Five protons in the 0h9/2 shell with a delta force: bounds on the lowest I = 13/2 level

Five protons occupy one j = 9/2 orbit, a finite basis of 10 states, as in the simplest model of ²¹³Fr on a ²⁰⁸Pb core. In MeV,
H = −2 n₀ − 0.48 n₂ − 0.25 n₄ − 0.15 n₆ − 0.08 n₈,
where n_J counts the pairs of angular momentum J = 0, 2, …, 8. The pair energies are those of an attractive contact force, scaled and rounded. Bound E, the lowest of the two levels with total spin I = 13/2.

Bounds are rounded outwards (lower ones down, upper ones up), and the certificate's collected terms down. Gaps and percentages come from the printed numbers.

⟨H⟩ depends only on the mean n_J ≥ 0, so minimizing it under any conditions that every state obeys bounds E from below. There are 5·4/2 = 10 pairs, so E ≥ 10·(−2) = −20. Written as a sum over pairs, I² fixes X = 6 n₂ + 20 n₄ + 42 n₆ + 72 n₈ at I(I + 1) + 5·3·j(j + 1) = 195/4 + 1485/4 = 420. These sum rules give −8.800, at n₀ = 25/6 and n₈ = 35/6.

The square of the rank-k multipole operator (k = 2, …, 9) can't be negative. Recoupled into pairs, it is G_k = 5 + 2 Σ R_k(J) n_J ≥ 0, with R_k(J) = −10{9/2 9/2 J; 9/2 9/2 k} (a 6j symbol). With v particles unpaired (the seniority), the quasi-spin Casimir gives n₀ = (5 − v)(7 − v)/20. The levels divide into 1 with v = 3 and 1 with v = 5, so n₀ ≤ 2/5.

Of these 9 inequalities the minimum violates five. Each step imposes the violated one that raises the bound most. Only the closest runners-up are named, and bounds come from the unrounded minima.
1. Imposing n₀ ≤ 2/5 gives E ≥ −3.212, at n₀ = 2/5, n₂ = 226/55 and n₈ = 302/55. In its place, G₃ (which was −9.0) would give −5.086, G₅ (which was −6.1) would give −5.409 and G₉ (which was −3.3) would give −5.804.
2. G₃ = 5 − (858 n₀ + 299 n₂ − 347 n₄ − 160 n₆ + 420 n₈)/429 is −4.04 there. Imposing G₃ ≥ 0 gives E ≥ −2.843, at n₀ = 2/5, n₂ ≈ 2.61, n₆ ≈ 3.30 and n₈ ≈ 3.69. In its place, G₉ (which was −0.28) would give −3.145.
3. G₆ = 5 + (858 n₀ − 416 n₂ + 328 n₄ − 365 n₆ − 75 n₈)/429 is −0.18 there. Imposing G₆ ≥ 0 gives E ≥ −2.843, at n₀ = 2/5, n₂ ≈ 2.59, n₄ ≈ 0.0931, n₆ = 35/11 and n₈ ≈ 3.74.
Now all 9 hold. For a certificate, subtract the conditions with rounded multipliers, collect terms, and give all 10 pairs the lowest coefficient:
H ≥ H − 1.37 (2/5 − n₀) − 0.0916 G₃ − 0.00106 G₆ − 0.00644 (X − 420)
≥ 1.69350 − 0.44892 n₀ − 0.45377 n₂ − 0.45371 n₄ − 0.45375 n₆ − 0.45382 n₈
≥ 1.69350 − 10·0.45382 ≥ −2.845. The unrounded certificate, which isn't printed, proves the stronger −2.843.
Leaving out one group at a time, the linear program falls to −4.303 without seniority, to −3.212 without the odd-rank G_k and by just 0.0002 (before rounding) without the even-rank G_k.

Trial states in this sector bound E from above. The best I = 13/2 vector in 9 determinants (5 ms), with n_J ≈ 0.40, 1.52, 2.24, 1.83, 4.02, gives E ≤ −2.682. (The state of seniority 3 does as well, to three decimals.) (A state of greatest G₂ does as well, to three decimals.) The best vector's excess of 0.163 MeV over −2.845 comes from the certificate's terms (multiplier times value in the unrounded state), led by 0.0916·1.70 for G₃ (96%) and 0.00106·3.78 for G₆ (2%).

For O of the form a†a†a† (T1) or a†a†a (T2), the three-body terms of O†O + OO† ≥ 0 cancel, which leaves 22 matrix conditions on the n_J, of size ≤ 5. Step 3 violates ten, above all T2 at rank 3/2. That one implies −19 n₀ − 73 n₂ + 262 n₄ + 37 n₆ − 70 n₈ ≥ 0, where step 3 has −316, and this cut alone gives −2.839. With all 22, a minimum (uncertified) has n_J ≈ 0.40, 1.95, 1.53, 2.09, 4.03.
conditions | E ≥ | gap | time
sum rules | −8.800 | 319% | <1 ms
linear program | −2.843 | 8.4% | <1 ms
+ T1 | −2.782 | 5.2% | 20 ms
+ T2 | −2.756 | 3.9% | 30 ms
Gaps to the upper bound are shares of the 1.92 MeV spread of the pair energies. So −2.756 ≤ E ≤ −2.682 MeV, with the lower bound from the T2 row, whose own certificate isn't printed.

Nearby spins have these numbers of levels, two lower bounds and upper bound.
I | levels | linear program | + T1, T2 | E ≤
5/2 | 2 | −3.10 | −3.00 | −2.77
7/2 | 2 | −3.06 | −2.96 | −2.93
9/2 | 3 | −4.09 | −4.05 | −3.99
11/2 | 2 | −2.93 | −2.85 | −2.66
13/2 | 2 | −2.85 | −2.76 | −2.68
15/2 | 2 | −2.75 | −2.66 | −2.43
17/2 | 2 | −2.64 | −2.55 | −2.42
19/2 | 1 | −1.97 | −1.84 | −1.65
The ground state lies at or below −3.99. Run on all 12 possible spins, listed or not, the linear program proves that it has I = 9/2, the least bound among the rest being −3.14 at I = 3/2.